A two-dimensional donor in a disc with a magnetic field, a flux line and a Robin wall: local-energy bounds

In effective atomic units, H = ½(−i∇ + A)² − 1/r acts in the 2D continuum region r < 6, with ∂ψ/∂r = −0.25ψ at r = 6. The vector potential A_φ = 0.05r + 0.5/r describes a uniform field B = 0.1 and a line of 0.5 flux quanta at the centre. States go as e^(imφ). The wave function is regular at r = 0. Bound E, the second level with m = 1, from both sides. Levels are counted within that sector.

Bounds are rounded outwards (lower ones down, upper ones up). Gaps come from the printed numbers.

Here ½(m/r + A_φ)² = 1.125/r² + 0.075 + 0.00125r², so the kinetic energy has angular momentum 3/2.

Put r = 6x and write the radial function as r^(3/2) f(x). On 0 < x < 1,
  Hf = [−25x f″ − 100f′ − (300 − 135x − 81x³)f]/(1800x).
The boundary condition is f′(1) = −3f(1). Any such f with one simple node and a bounded local energy e = Hf/f is the second eigenfunction of H − e, with eigenvalue 0, so E lies between the extremes of e. The node is put at x = 5/8. For e to stay finite, f needs f′(0) = −3f(0) (the cusp) and f″(5/8) = −(32/5)f′(5/8).

The simplest choice is f = 6425 − 19275x + 15837x² − 872x³ − 2304x⁴ = (5 − 8x)(1285 − 1799x + 289x² + 288x³). Then e = (179375 − 177055x + 18900x² − 35613x³ + 7803x⁴ + 7776x⁵)/(771000 − 1079400x + 173400x² + 172800x³), which is least at x = 1 and greatest near x = 0.76, so 0.031 ≤ E ≤ 0.353.

Degree 5 allows:
  f = (5 − 8x)(520 − 728x − 42x² + 449x³ − 172x⁴) = 2600 − 7800x + 5614x² + 2581x³ − 4452x⁴ + 1376x⁵,
  f′ = −7800 + 11228x + 7743x² − 17808x³ + 6880x⁴,
  f″ = 11228 + 15486x − 53424x² + 27520x³,
  1800x·Hf = 1287500x − 3898650x² + 3310590x³ − 323765x⁴ − 559086x⁵ + 394821x⁶ − 360612x⁷ + 111456x⁸,
  e = (257500 − 367730x + 73750x² + 53247x³ − 26622x⁴ + 36369x⁵ − 13932x⁶)/(936000 − 1310400x − 75600x² + 808200x³ − 309600x⁴).
Expand both polynomials in x^j(1 − x)^(6 − j):
j | numerator | denominator | ratio
0 | 257500 | 936000 | 0.2751
1 | 1177270 | 4305600 | 0.2734
2 | 2097600 | 7412400 | 0.2830
3 | 1820947 | 6121800 | 0.2975
4 | 760819 | 2597400 | 0.2929
5 | 144216 | 567000 | 0.2543
6 | 12582 | 48600 | 0.2589
The denominators are positive, so f has no other zero and e is a weighted mean of the ratios. Rows 5 and 3 prove 0.2543 ≤ E ≤ 0.2975. Subdivision sharpens that to 0.2585 ≤ E ≤ 0.2866, with e least near x = 0.99.

The next level in the sector is Δ ≈ 0.619 higher. Polynomials that share a numerical solution's node, near x = 0.6289, are fitted to flatten e about its energy. Checked exactly, they give:
degree | lower | upper | gap/Δ | seconds
6 | 0.2731 | 0.2786 | 0.0089 | 0.01
8 | 0.274897 | 0.274996 | 1.6e-4 | 0.01
10 | 0.27494487 | 0.27494582 | 1.5e-6 | 0.03
12 | 0.2749453347 | 0.2749453392 | 7.3e-9 | 0.04

At E ≈ 0.27495 the eigenfunction's series begins 1 − 3x + 2.16x² + 0.959x³ − 1.41x⁴ − 0.166x⁵, and f/2600 begins 1 − 3x + 2.16x² + 0.993x³ − 1.71x⁴ + 0.529x⁵. The printed f of degree 5 has ⟨r⟩ ≈ 3.622, against 3.602 for the eigenfunction (both uncertified). Its bounds are 0.045 Δ apart, while its mean energy is only 3.0e-5 Δ below E (from unrounded values). With the node held at 5/8, the fit of degree 12 gives only 0.266 ≤ E ≤ 0.283, a gap of 0.027 Δ.

Local-energy bounds on the same level as the outer wall moves:
outer wall's r | lower | upper
4.2 | 0.65625 | 0.65626
5.4 | 0.35448 | 0.35449
6 | 0.27494 | 0.27495
7.8 | 0.15821 | 0.15822